Casimir bounds for Cu₈Gd as a 9-site fragment of the face-centred cubic lattice

Sites 1, 3…9 are Cu²⁺ (s = 1/2); site 2 is Gd³⁺ (s = 7/2). H = Σ J Sᵢ·Sⱼ over 14 bonds (model values, cm⁻¹):
J = 100 on 1–5, 3–5, 6–9, 8–9
J = 40 on 1–4, 4–5, 7–8, 7–9
J = 20 on 3–6, 4–7
J = −2 on 2–3, 2–4, 2–6, 2–7
Bound E₀, the lowest of its 2048 energies, by splitting H into solvable pieces.

Bounds are rounded outwards (lower ones down, upper ones up). Gaps, the slack and its shares come from the printed numbers.

If H is a sum of pieces, E₀ is at least the sum of their lowest eigenvalues. S(A) sums the spins on the sites A, so S(A)² = Σ s(s+1) + 2Σ Sᵢ·Sⱼ. Two such spins of sizes a and b, coupled to c (written a ⊗ b → c), have S(A)·S(B) = [c(c+1) − a(a+1) − b(b+1)]/2. Images are under (1 8)(3 6)(4 7)(5 9).

Minimizing each bond, E₀ ≥ −4×40×(1/2)×(1/2 + 1) − 4×100×(1/2)×(1/2 + 1) − 4×2×(1/2)×(7/2) − 2×20×(1/2)×(1/2 + 1) = −464. That would need S₄·S(1,5,7) = −3×0.75 = −2.25, below its minimum −1.25.

A star is a site with some of its neighbours. A linear program shares the couplings among stars:
  20 S₅·S(1,3,4) ≥ −20×(1/2)×(3/2 + 1) = −25; likewise S₉·S(6,7,8)
  30 S₁·S(4,5) ≥ −30×(1/2)×(1 + 1) = −30; likewise S₈·S(7,9)
  10 S₃·S(5,6) ≥ −10×(1/2)×(1 + 1) = −10; likewise S₆·S(3,9)
  10 S₄·S(1,7) ≥ −10×(1/2)×(1 + 1) = −10; likewise S₇·S(4,8)
  50 S₅·S(1,3) ≥ −50×(1/2)×(1 + 1) = −50; likewise S₉·S(6,8)
  20 S₅·S(3,4) ≥ −20×(1/2)×(1 + 1) = −20; likewise S₉·S(6,7)
  −2 S₂·S₃ ≥ −2×(7/2)×(1/2) = −3.5; likewise S₂·S₆
  −2 S₂·S₄ ≥ −2×(7/2)×(1/2) = −3.5; likewise S₂·S₇
Pairs in several pieces get their full J: 30 + 10 = 40 on 1–4; 50 + 30 + 20 = 100 on 1–5; 50 + 2×20 + 10 = 100 on 3–5; 2×10 = 20 on 3–6, 4–7; 2×20 = 40 on 4–5 (and pairs equivalent by symmetry). So E₀ ≥ −2×25 − 2×30 − 2×10 − 2×10 − 2×50 − 2×20 − 2×3.5 − 2×3.5 = −304. No weights do better: ⟨Sᵢ·Sⱼ⟩ = −0.75 on 1–4, 3–5, 6–9, 7–8; −0.25 on 1–5, 3–6, 4–5, 4–7, 7–9, 8–9; 1.75 on 2–3, 2–4, 2–6, 2–7 obeys all such inequalities at this energy. But it makes S(1,4,5)² = 2.25 + 2×(−0.75 − 2×0.25) = −0.25, below its minimum 0.75.

Adding triangles:
  10 S₄·S(1,5,7) ≥ −10×(1/2)×(3/2 + 1) = −12.5; likewise S₇·S(4,8,9)
  15 S(1,4,5)² ≥ 15×(1/2)×(3/2) = 11.25; likewise S(7,8,9)²
  10 S₃·S(5,6) ≥ −10×(1/2)×(1 + 1) = −10; likewise S₆·S(3,9)
  70 S₅·S(1,3) ≥ −70×(1/2)×(1 + 1) = −70; likewise S₉·S(6,8)
  −2 S₂·S₃ ≥ −2×(7/2)×(1/2) = −3.5; likewise S₂·S₆
  −2 S₂·S₄ ≥ −2×(7/2)×(1/2) = −3.5; likewise S₂·S₇
  20 S₃·S₅ ≥ −20×(1/2)×(1/2 + 1) = −15; likewise S₆·S₉
Pairs in several pieces get their full J: 30 + 10 = 40 on 1–4, 4–5; 70 + 30 = 100 on 1–5; 70 + 20 + 10 = 100 on 3–5; 2×10 = 20 on 3–6, 4–7 (and pairs equivalent by symmetry). Subtract the squares' s(s+1) terms, 90×0.75 = 67.5. So E₀ ≥ −2×12.5 + 2×11.25 − 2×10 − 2×70 − 2×3.5 − 2×3.5 − 2×15 − 67.5 = −274. Bicliques such as S(2,5)·S(3,4) gain nothing.

S(A)², S(B)² and S(A)·S(B) commute, so mixed pieces are solvable too, bonded or not:
  6.5 S(1,6)·S(3,5) + 6.5 S(3,5)² is least at 1 ⊗ 1 → 0: 6.5×(−2) + 6.5×2 = 0 [2 images]
  26.75 S(1,3,5)² ≥ 26.75×(1/2)×(3/2) = 20.0625; likewise S(6,8,9)²
  20 S(1,4,5)² ≥ 20×(1/2)×(3/2) = 15; likewise S(7,8,9)²
  −2 S₂·S(3,6) + 3.5 S(3,6)² is least at 7/2 ⊗ 1 → 9/2: −2×3.5 + 3.5×2 = 0
  −2 S₂·S(4,7) + 3.5 S(4,7)² is least at 7/2 ⊗ 1 → 9/2: −2×3.5 + 3.5×2 = 0
  −60 S₁·S₃ ≥ −60×(1/2)×(1/2) = −15; likewise S₆·S₈
  33.5 S₃·S₅ ≥ −33.5×(1/2)×(1/2 + 1) = −25.125; likewise S₆·S₉
  −6.5 S₃·S₉ ≥ −6.5×(1/2)×(1/2) = −1.625; likewise S₅·S₆
  13 S₄·S₇ ≥ −13×(1/2)×(1/2 + 1) = −9.75
Pairs in several pieces get their full J: 53.5 + 6.5 − 60 = 0 on 1–3; 53.5 + 40 + 6.5 = 100 on 1–5; 53.5 + 33.5 + 13 = 100 on 3–5; 7 + 2×6.5 = 20 on 3–6; 6.5 − 6.5 = 0 on 3–9; 13 + 7 = 20 on 4–7 (and pairs equivalent by symmetry). Subtract the squares' s(s+1) terms, 320.5×0.75 = 240.375. So E₀ ≥ 2×20.0625 + 2×15 − 2×15 − 2×25.125 − 2×1.625 − 9.75 − 240.375 = −263.5.

Any state's mean energy bounds E₀ from above. A collinear state with 4, 5, 6, 8 down frustrates 2–4, 2–6, 4–5, 7–9 and gives −4×25 − 2×10 − 2×5 − 2×3.5 + 2×3.5 + 2×10 = −110. In a coupled state Sᵢ acts as gᵢS(A) (projection theorem), with g = 1 at first. Joining A to B adds the energy K times the product S(A)·S(B), where K = Σ J gᵢgⱼ over the bonds between them:
  Align S(1,3) to 1: g = 1/2.
  Align S(6,8) to 1: g = 1/2.
  S(1,3) with S₅, 1 ⊗ 1/2 → 1/2: product (0.75 − 2 − 0.75)/2 = −1, K = 2×100×(1/2) = 100, energy −100; g scales by (2 − 1)/0.75 = 4/3 and −1/3.
  S(1,3,5) with S₇, 1/2 ⊗ 1/2 → 1: product (2 − 0.75 − 0.75)/2 = 0.25, K = 0, energy 0; g scales by 1/2 and 1/2.
  S(6,8) with S₉, 1 ⊗ 1/2 → 1/2: product (0.75 − 2 − 0.75)/2 = −1, K = 2×100×(1/2) = 100, energy −100; g scales by (2 − 1)/0.75 = 4/3 and −1/3.
  S(1,3,5,7) with S(6,8,9), 1 ⊗ 1/2 → 1/2: product (0.75 − 2 − 0.75)/2 = −1, K = 20×(1/3)×(2/3) + 40×(1/2)×(2/3) + 40×(−1/3)×(1/2) = 100/9, energy −100/9; g scales by (2 − 1)/0.75 = 4/3 and −1/3.
  S(1,3,5…9) with S₄, 1/2 ⊗ 1/2 → 0: product (0 − 0.75 − 0.75)/2 = −0.75, K = 40×(4/9) + 40×(−2/9) + 20×(2/3) = 200/9, energy −50/3.
So E₀ ≤ −2×100 − 100/9 − 50/3 = −2050/9, with S = 7/2 carried by S₂.

method | certified E₀ | relative gap to −233.03
14 bonds | ≥ −464.00 | 99.1%
+ 51 stars | ≥ −304.00 | 30%
+ 4 triangles | ≥ −274.00 | 18%
+ 2 bicliques | ≥ −274.00 | 18%
15 pieces as above | ≥ −263.50 | 13%
best mixed pieces found (0.1 s) | ≥ −257.01 | 10%
SDP, ⟨O†O⟩ ≥ 0 for O linear in the spins (20 moments, <0.1 s) | ≥ −345.16 | 48%
SDP, O quadratic (234 moments, <0.1 s) | ≥ −233.25 | 0.094%
collinear | ≤ −110.00 | 53%
coupled | ≤ −227.77 | 2.3%
diagonalization (blocks ≤ 70, <0.1 s) | −233.04 to −233.03 | 0

Uncertified ⟨Sᵢ·Sⱼ⟩, averaged over images, in the ground state (coupled state in brackets): −0.48 (−0.33) on 1–4, −0.38 (−0.50) on 1–5, 0.04 (0.00) on 2–3, 0.12 (0.00) on 2–4, −0.59 (−0.50) on 3–5, −0.19 (−0.22) on 3–6, 0.16 (0.17) on 4–5, −0.41 (−0.50) on 4–7. The last split's slack, −233.03 + 263.5 = 30.47, divides among its pieces by how far their means in that state (from unrounded correlations) exceed their minima:
piece | mean | minimum | share with images
33.5 S₃·S₅ | −19.8 | −25.125 | 35%
13 S₄·S₇ | −5.4 | −9.75 | 14%
−2 S₂·S(3,6) + 3.5 S(3,6)² | 3.8 | 0 | 12%
20 S(1,4,5)² | 16.8 | 15 | 12%
−60 S₁·S₃ | −13.36 | −15 | 11%
−6.5 S₃·S₉ | −0.66 | −1.625 | 6%
−2 S₂·S(4,7) + 3.5 S(4,7)² | 1.9 | 0 | 6%
6.5 S(1,6)·S(3,5) + 6.5 S(3,5)² | 0.44 | 0 | 3%
26.75 S(1,3,5)² | 20.13 | 20.0625 | <0.5%
Rounding makes the shares total 99%.

Diagonalization finds S = 7/2 for the ground state. It puts other total spins, led by 9/2, above −224.87, so at least 8.16 cm⁻¹ higher.